Ising model on the breathing pyrochlore lattice, with J₁, J₂, W and h

The infinite breathing pyrochlore lattice has sites (0,0,0), (2,2,0), (2,0,2), (0,2,2), repeated with periods (5,5,0), (5,0,5) and (0,5,5), with metric R² = x² + y² + z². Each site has a spin σ = ±1, and H = Σ J σᵢσⱼ + Σ W σᵢσⱼσₖ − Σ h σᵢ, counting each pair once, with couplings labelled by symmetry class. W acts on every image of the equilateral triangle (0,0,0), (2,2,0), (2,0,2) (1 per site).

class | R² | example | pairs per site
1 | 8 | (0,0,0) to (2,2,0) | 3/2
2 | 18 | (−3,−3,0) to (0,0,0) | 3/2

Bound the ground-state energy per site, E₀, for (J₁, J₂, W, h) = (−8, 3, −4, 1), (5, −3, 2, 6) and (−3, 1, 1, 1).

With spatial averages M = ⟨σ⟩, C = ⟨σᵢσⱼ⟩ and T = ⟨σᵢσⱼσₖ⟩, the energy per site is E = (3/2)J₁C₁ + (3/2)J₂C₂ + WT − hM. An inequality that holds in every state of a small cluster can be averaged over all the cluster's symmetry images. That makes it a linear constraint on these moments in any configuration, periodic or not. Below, a, b, c, … are the values on a cluster's sites, in order, and brackets give the classes of their pairs. Each step adds a constraint that the last optimum violates, and minimizes E again. The steps were picked from a wider search, with the final certificate known.

For (−8, 3, −4, 1), E = −M − 12C₁ + (9/2)C₂ − 4T. Term by term, E ≥ −43/2 at the moments (M, C₁, C₂, T) = (1, 1, −1, 1).
On the pair a (−3,−3,0), b (0,0,0) [in class 2], L₁ = ⟨(1−a)(1−b)⟩ = 1 − 2M + C₂ ≥ 0. It was −2 at the last optimum; now linear programming gives E ≥ −41/2 at (0, 1, −1, 1).
On the equilateral triangle a (−3,0,−3), b (−3,−3,0), c (0,0,0) [all pairs in class 2], ⟨(a+b+c)²⟩ = 3 + 6C₂ ≥ 1, as the sum is odd, so L₂ = 1 + 3C₂ ≥ 0. It was −2; now E ≥ −107/6 at (1/3, 1, −1/3, 1).
On (0,0,0), (2,2,0), (2,0,2), add these lines, whose means follow the arrows:
  a + b + c → 3M
  −(ab + ac + bc) → −3C₁
  −3abc → −3T
Over 2³ states the least sum is −3, so L₃ = 1 + M − C₁ − T ≥ 0. It was −2/3; now E ≥ −91/6 at (1/3, 1, −1/3, 1/3).
On the regular tetrahedron a (0,−3,−3), b (−3,0,−3), c (−3,−3,0), d (0,0,0) [all pairs in class 2], ⟨(a+b+c+d−1)²⟩ = 5 − 8M + 12C₂ ≥ 1, so L₄ = 1 − 2M + 3C₂ ≥ 0. It was −2/3; now E ≥ −29/2 at (1/2, 1, 0, 1/2).
The certificate is E + 29/2 = (3/2)L₁ + 4L₃ + L₄ + 8(1 − C₁), in which no term is negative. From above, a search of periodic cells suggests σ = −1 only at (0,0,0), (2,2,0), (2,0,2), (0,2,2), with periods (10,0,0), (0,10,0), (0,0,10) (16-site cell). Per cell 0 of 24 and 12 of 24 pairs are antiparallel, which matches the optimum, so E₀ = −29/2.
Relative to the ordering energy (a uniformly random configuration’s energy minus this one’s), 29/2, the gap went 48%, 41%, 23%, 4.6%, 0, and dropping one constraint reopens it to 6.9% (L₁), 21% (L₃) or 4.6% (L₄). For general couplings the multipliers are (3h − 3J₂ − 3W)/4 on L₁, −W on L₃, (3J₂ + W − h)/4 on L₄ and (2W − 3J₁)/2 on (1 − C₁). Varying h alone, the proof holds for −1 ≤ h ≤ 5. Above 5 the structure is beaten by σ = +1 everywhere, with moments (1, 1, 1, 1).

For (5, −3, 2, 6), E = −6M + (15/2)C₁ − (9/2)C₂ + 2T. With L₁ to L₄, E ≥ −20 at (1, −1, 1, −1).
On (0,0,0), (2,2,0) [in class 1], L₅ = ⟨(1−a)(1−b)⟩ = 1 − 2M + C₁ ≥ 0. It was −2; now E ≥ −14 at (0, −1, 1, −1).
On (0,0,0), (2,2,0), (2,0,2) [all pairs in class 1], (a+b+c)² ≥ 1 gives L₆ = 1 + 3C₁ ≥ 0. It was −2; now E ≥ −11 at (1/3, −1/3, 1, −1).
On the regular tetrahedron a (0,0,0), b (2,2,0), c (2,0,2), d (0,2,2) [all pairs in class 1], ⟨(a+b+c+d−1)²⟩ = 5 − 8M + 12C₁ ≥ 1, so L₇ = 1 − 2M + 3C₁ ≥ 0. It was −2/3; now E ≥ −19/2 at (1/2, 0, 1, −1).
On the sites of L₃, add:
  −(a + b + c) → −3M
  −(ab + ac + bc) → −3C₁
  3abc → 3T
Over 2³ states the least sum is −3, so L₈ = 1 − M − C₁ + T ≥ 0. It was −1/2; now E ≥ −46/5 at (1/5, −1/5, 1, −1).
On the regular tetrahedron a (0,0,0), b (2,2,0), c (2,0,2), d (0,2,2), add:
  a + b + c + d → 4M
  2(ab + ac + ad + bc + bd + cd) → 12C₁
  3(abc + abd + acd + bcd) → 12T
Over 2⁴ states the least sum is −4, so L₉ = 1 + M + 3C₁ + 3T ≥ 0. It was −12/5; now E ≥ −17/2 at (1/2, 0, 1, −1/2).
The certificate is E + 17/2 = (31/12)L₇ + (9/8)L₈ + (7/24)L₉ + (9/2)(1 − C₂). Take σ = −1 only at (0,−3,−3), (−3,0,−3), (−3,−3,0), (0,0,0), with periods (10,0,0), (0,10,0), (0,0,10) (16-site cell). Per cell 12 of 24 and 0 of 24 pairs are antiparallel, which matches the optimum, so E₀ = −17/2.
Relative to the ordering energy, 17/2, the gap went 135%, 65%, 29%, 12%, 8.2%, 0, and dropping one constraint reopens it to 8.5% (L₇) or 8.2% (L₉). Dropping just L₈ costs nothing. As M = 1/2 − (1/4)L₇ − (3/8)L₈ + (1/8)L₉, any configuration within ε of E₀ has 1/2 − (1/3)ε ≤ M ≤ 1/2 + (3/7)ε.

For (−3, 1, 1, 1), E = −M − (9/2)C₁ + (3/2)C₂ + T. With L₁ to L₉, E ≥ −5 at (0, 1, −1/3, 0).
The certificate is E + 5 = (1/2)L₂ + L₈ + (7/2)(1 − C₁). Take σ = −1 only where y ≡ 0 mod 2 (8-site cell). Per cell 0 of 12 and 8 of 12 pairs are antiparallel, which matches the optimum, so E₀ = −5.
Relative to the ordering energy, 5, dropping one constraint reopens the gap to 20% (L₂) or 20% (L₈). The simpler choice of σ = +1 everywhere has moments (1, 1, 1, 1), so the certificate's nonzero term is L₂ = 4, and it lies (1/2)·4 = 2 above the lower bound.

The searches whose results were kept took 0.7 s.